Ground-state bootstrap of a star of quartic oscillators

On the whole of ℝ⁴, with ħ = 1, H = ½(p_x² + p_y² + p_z² + p_w²) + V and
  V = 0.5(x² + y² + z² + w²) + 0.5(x⁴ + y⁴ + z⁴ + w⁴) + 0.5xw + (xy + xz).
Bound the ground energy E₀ on both sides.

Bounds, including derived ones, are rounded outwards (lower ones down, upper ones up). Widths, growth factors and percentages come from the printed numbers, and keep two significant digits.

Expanded, V = 0.5x⁴ + 0.5y⁴ + 0.5z⁴ + 0.5w⁴ + 0.5x² + xy + xz + 0.5xw + 0.5y² + 0.5z² + 0.5w². The ground state is invariant under (x, y, z, w) → (−x, −y, −z, −w) and (y, z) → (z, y). The partial derivatives of V are
  V_x = 2x³ + x + y + z + 0.5w
  V_y = 2y³ + x + y
  V_z = 2z³ + x + z
  V_w = 2w³ + 0.5x + w
Stationarity, ⟨[H, O]⟩ = 0, gives
  O = xp_x: ⟨p_x²⟩ = 2⟨x⁴⟩ + ⟨x²⟩ + ⟨xy⟩ + ⟨xz⟩ + 0.5⟨xw⟩
  O = yp_y: ⟨p_y²⟩ = 2⟨y⁴⟩ + ⟨xy⟩ + ⟨y²⟩
  O = wp_w: ⟨p_w²⟩ = 2⟨w⁴⟩ + 0.5⟨xw⟩ + ⟨w²⟩
  O = xp_y − yp_x: −2⟨x³y⟩ + 2⟨xy³⟩ + ⟨x²⟩ − ⟨y²⟩ − ⟨yz⟩ − 0.5⟨yw⟩ = 0
  O = xp_z − zp_x: −2⟨x³z⟩ + 2⟨xz³⟩ + ⟨x²⟩ − ⟨yz⟩ − ⟨z²⟩ − 0.5⟨zw⟩ = 0
  O = xp_w − wp_x: −2⟨x³w⟩ + 2⟨xw³⟩ + 0.5⟨x²⟩ − ⟨yw⟩ − ⟨zw⟩ − 0.5⟨w²⟩ = 0
So E₀ = ⟨ε⟩, with ε = 1.5x⁴ + 1.5y⁴ + 1.5z⁴ + 1.5w⁴ + x² + 2xy + 2xz + xw + y² + z² + w².

Every state has ⟨O†O⟩ ≥ 0, and the ground state also has ⟨O†[H, O]⟩ ≥ 0, as O cannot lower its energy. For O = ∂_x + W, with a polynomial W, these are ⟨P⟩ ≥ 0 and ⟨N⟩ ≥ 0, where
  P = xV_x + W² − W_x, N = ½V_xx − 2WV_x + 0.5|∇W|², and likewise in the other variables.

From below:
  O = ∂_x + 1.3x + 0.4y + 0.4z + 0.2w: P₁ = 2x⁴ + 2.69x² + 2.04xy + 2.04xz + 1.02xw + 0.16y² + 0.32yz + 0.16yw + 0.16z² + 0.16zw + 0.04w² − 1.3
  O = ∂_y + 0.4x + 1.3y − 0.1z: P₂ = 2y⁴ + 0.16x² + 2.04xy − 0.08xz + 2.69y² − 0.26yz + 0.01z² − 1.3
  O = ∂_z + 0.4x − 0.1y + 1.3z: P₃ = 2z⁴ + 0.16x² − 0.08xy + 2.04xz + 0.01y² − 0.26yz + 2.69z² − 1.3
  O = ∂_w + 0.2x + 1.3w: P₄ = 2w⁴ + 0.04x² + 1.02xw + 2.69w² − 1.3
  ε − 0.5P₁ − 0.5P₂ − 0.5P₃ − 0.5P₄ = 0.5x⁴ + 0.5y⁴ + 0.5z⁴ + 0.5w⁴ − 0.525x² − 0.02xw − 0.43y² + 0.1yz − 0.08yw − 0.43z² − 0.08zw − 0.365w² + 2.6
This is 2.14 plus a sum of squares, whose exact Gram matrix has size 9.
Hence E₀ ≥ 2.14.

From above:
  O = ∂_x + 2.4x: N₅ = −9.6x⁴ − 1.8x² − 4.8xy − 4.8xz − 2.4xw + 3.38
  O = ∂_y + 2.2y: N₆ = −8.8y⁴ − 4.4xy − 1.4y² + 2.92
  O = ∂_z + 2.2z: N₇ = −8.8z⁴ − 4.4xz − 1.4z² + 2.92
  O = ∂_w + 2.1w: N₈ = −8.4w⁴ − 2.1xw − 1.2w² + 2.705
  −ε − 0.2N₅ − 0.24N₆ − 0.24N₇ − 0.25N₈ = 0.42x⁴ + 0.612y⁴ + 0.612z⁴ + 0.6w⁴ − 0.64x² + 0.016xy + 0.016xz + 0.005xw − 0.664y² − 0.664z² − 0.7w² − 2.75385
This equals −3.6 + vᵀGv, where the positive pivots of G's Gaussian elimination show that it is a sum of squares:
  v = (w², z², y², xw, xz, xy, x², 1), G = [0.6, 0, 0, 0, 0, 0, −0.003, −0.35; 0, 0.612, 0, 0, 0, 0, −0.007, −0.332; 0, 0, 0.612, 0, 0, 0, −0.007, −0.332; 0, 0, 0, 0.006, 0, 0, 0, 0.0025; 0, 0, 0, 0, 0.014, 0, 0, 0.008; 0, 0, 0, 0, 0, 0.014, 0, 0.008; −0.003, −0.007, −0.007, 0, 0, 0, 0.42, −0.32; −0.35, −0.332, −0.332, 0.0025, 0.008, 0.008, −0.32, 0.84615], pivots ≈ 0.60, 0.61, 0.61, 0.0060, 0.014, 0.014, 0.42, 0.013
Hence E₀ ≤ 3.6.

Give weight 1 to x, y, z and w and weight 2 to each momentum. Both conditions, for all O up to a total weight, and stationarity, for products of two such O, form a semidefinite program in the moments. Its least and greatest ⟨H⟩ bound E₀, and its duals are checked exactly. The width between the bounds is relative to the zero-point energy, E₀ − min V ≈ 2.81.

constraints | free moments | lower | upper | width | seconds
⟨V⟩ with position moments only | 29 | −0.0944 | none | — | 0.05
weight 2, without ⟨O†[H, O]⟩ ≥ 0 | 26 | 2.21 | none | — | 0.07
weight 2 (19 operators) | 26 | 2.21 | 3.54 | 0.47 | 0.1
weight 3 (55 operators) | 88 | 2.7112 | 2.761 | 0.018 | 1
weight 4 (140 operators) | 228 | 2.714783 | 2.71532 | 1.9×10⁻⁴ | 22

Trial states give E₀ ≤ 2.785 (Hartree product) and E₀ ≤ 2.714801 (15 oscillator states a variable). The bootstrap's upper bound passes the first at weight 3.

With constraints left out at weight 3, each bound's distance from the opposite end of the best interval, [2.714783, 2.714801], grows by the factor in brackets:

restriction | lower | upper
momenta appear in no product | 2.704 (×3.0) | 3.37 (×14)
no O above weight 2 mixes variables | 2.7080 (×1.9) | 2.776 (×1.3)
no O above weight 2 mixes three variables | 2.7112 (×1.0) | 2.761 (×1.0)
⟨O†[H, O]⟩ ≥ 0 only to weight 2, stationarity kept | 2.21 (×140) | 3.54 (×18)
no O of weight 3 acts on x | 2.57 (×40) | 2.97 (×5.5)

The same constraints bound other means. The further columns are uncertified.

mean of | certified at weight 3 | a loose optimum at weight 2, without ⟨O†[H, O]⟩ ≥ 0 | Hartree product state
x² | [0.326, 0.349] | 0.5032 | 0.31
y² | [0.311, 0.326] | 0.44 | 0.31
w² | [0.3022, 0.3120] | 0.39 | 0.31
xy | [−0.075, −0.059] | −0.16 | 0 within 10⁻⁴
zw | [0.0053, 0.0147] | 0.037 | 0 within 10⁻⁴
x⁴ | [0.309, 0.332] | 0.2532 | 0.26
p_x² | [0.816, 0.841] | 0.64 | 0.83

The loose optimum has ⟨x⁴⟩/⟨x²⟩² = 1.00, as if |x| took a single value, while the true ratio is in [2.53, 3.13]. O = x − 0.63y − 0.63z − 0.32w − 0.07x³ + 0.04x²y + 0.04x²z has zero mean, ⟨O[H, O]⟩ ≤ 0.8639 and ⟨O²⟩ ≥ 0.7193, so E₁ − E₀ ≤ 1.202 (diagonalization gives 1.118). A Gaussian with variances 0.3, 0.3, 0.3 and 0.3 gives E₀ ≤ 2.8067, above the best upper bound by 3.3% of the zero-point energy.